Supersymmetric fermions on a graph of six sites and seven bonds

Spinless fermions may not occupy both ends of a bond, and the bonds are 1–2, 1–3, 2–3, 3–4, 3–5, 4–5, 5–6. Pᵢ projects on the states with all neighbours of i empty, and H = Σᵢ λᵢ²Pᵢ + Σ λᵢλⱼ(Pᵢc†ᵢcⱼPⱼ + h.c.), the second sum over bonds. Find the lowest eigenvalue E₀, and the particle numbers N at which it occurs, for
  (a) λ = (1, 1, 3, 2, 3, 2)
  (b) λ = (1, 3, 1, 1, 3, 3)
  (c) λ = (1, 1, 1, 3, 3, 3)
  (d) λ = (3, 3, 2, 1, 2, 2)

(a) Q = Σ λᵢcᵢPᵢ has Q² = 0 and QQ† + Q†Q = H. So H ≥ 0, and Q pairs every state of positive energy with one of the other parity. Counting configurations by N gives Witten's index 1 − 6 + 8 − 2 = 1, so E₀ = 0. With kets listing the occupied sites, created in ascending order, Q|i⟩ = λᵢ|∅⟩ and
  Q|14⟩ = −2|1⟩ + |4⟩; Q|15⟩ = −3|1⟩ + |5⟩; Q|16⟩ = −2|1⟩ + |6⟩; Q|24⟩ = −2|2⟩ + |4⟩; Q|25⟩ = −3|2⟩ + |5⟩; Q|26⟩ = −2|2⟩ + |6⟩; Q|36⟩ = −2|3⟩ + 3|6⟩; Q|46⟩ = −2|4⟩ + 2|6⟩
  Q|146⟩ = 2|14⟩ − 2|16⟩ + |46⟩; Q|246⟩ = 2|24⟩ − 2|26⟩ + |46⟩
On N = 1 to 3, Q has the ranks 1, 5, 2, whatever the λ, as rescaling each ket by the product of its λᵢ shows. A sector has as many zero-energy states as configurations, minus the ranks of Q into it and out of it. At N = 2 the number of zero-energy states is 8 − 5 − 2 = 1, namely −3|14⟩ + 4|15⟩ − 3|16⟩ + 3|24⟩ − 4|25⟩ + 3|26⟩. On that state Q gives the coefficients 6 − 12 + 6 on |1⟩, −6 + 12 − 6 on |2⟩, −3 + 3 on |4⟩, 4 − 4 on |5⟩, −3 + 3 on |6⟩, and Q† gives −6 + 6 on |146⟩, 6 − 6 on |246⟩. All these sums vanish. So E₀ = 0, and it occurs only at N = 2.

(b) Now
  Q|14⟩ = −|1⟩ + |4⟩; Q|15⟩ = −3|1⟩ + |5⟩; Q|16⟩ = −3|1⟩ + |6⟩; Q|24⟩ = −|2⟩ + 3|4⟩; Q|25⟩ = −3|2⟩ + 3|5⟩; Q|26⟩ = −3|2⟩ + 3|6⟩; Q|36⟩ = −3|3⟩ + |6⟩; Q|46⟩ = −3|4⟩ + |6⟩
  Q|146⟩ = 3|14⟩ − |16⟩ + |46⟩; Q|246⟩ = 3|24⟩ − |26⟩ + 3|46⟩
On N = 1 to 3, Q has the ranks 1, 5, 2. At N = 2 the number of zero-energy states is 8 − 5 − 2 = 1, namely −9|14⟩ + 30|15⟩ − 27|16⟩ + 3|24⟩ − 10|25⟩ + 9|26⟩. On that state Q gives the coefficients 9 − 90 + 81 on |1⟩, −3 + 30 − 27 on |2⟩, −9 + 9 on |4⟩, 30 − 30 on |5⟩, −27 + 27 on |6⟩, and Q† gives −27 + 27 on |146⟩, 9 − 9 on |246⟩. All these sums vanish. So E₀ = 0, and it occurs only at N = 2.

(c) Now
  Q|14⟩ = −3|1⟩ + |4⟩; Q|15⟩ = −3|1⟩ + |5⟩; Q|16⟩ = −3|1⟩ + |6⟩; Q|24⟩ = −3|2⟩ + |4⟩; Q|25⟩ = −3|2⟩ + |5⟩; Q|26⟩ = −3|2⟩ + |6⟩; Q|36⟩ = −3|3⟩ + |6⟩; Q|46⟩ = −3|4⟩ + 3|6⟩
  Q|146⟩ = 3|14⟩ − 3|16⟩ + |46⟩; Q|246⟩ = 3|24⟩ − 3|26⟩ + |46⟩
On N = 1 to 3, Q has the ranks 1, 5, 2. At N = 2 the number of zero-energy states is 8 − 5 − 2 = 1, namely −|14⟩ + 2|15⟩ − |16⟩ + |24⟩ − 2|25⟩ + |26⟩. On that state Q gives the coefficients 3 − 6 + 3 on |1⟩, −3 + 6 − 3 on |2⟩, −1 + 1 on |4⟩, 2 − 2 on |5⟩, −1 + 1 on |6⟩, and Q† gives −3 + 3 on |146⟩, 3 − 3 on |246⟩. All these sums vanish. So E₀ = 0, and it occurs only at N = 2.

(d) Now
  Q|14⟩ = −|1⟩ + 3|4⟩; Q|15⟩ = −2|1⟩ + 3|5⟩; Q|16⟩ = −2|1⟩ + 3|6⟩; Q|24⟩ = −|2⟩ + 3|4⟩; Q|25⟩ = −2|2⟩ + 3|5⟩; Q|26⟩ = −2|2⟩ + 3|6⟩; Q|36⟩ = −2|3⟩ + 2|6⟩; Q|46⟩ = −2|4⟩ + |6⟩
  Q|146⟩ = 2|14⟩ − |16⟩ + 3|46⟩; Q|246⟩ = 2|24⟩ − |26⟩ + 3|46⟩
On N = 1 to 3, Q has the ranks 1, 5, 2. At N = 2 the number of zero-energy states is 8 − 5 − 2 = 1, namely −2|14⟩ + 5|15⟩ − 4|16⟩ + 2|24⟩ − 5|25⟩ + 4|26⟩. On that state Q gives the coefficients 2 − 10 + 8 on |1⟩, −2 + 10 − 8 on |2⟩, −6 + 6 on |4⟩, 15 − 15 on |5⟩, −12 + 12 on |6⟩, and Q† gives −4 + 4 on |146⟩, 4 − 4 on |246⟩. All these sums vanish. So E₀ = 0, and it occurs only at N = 2.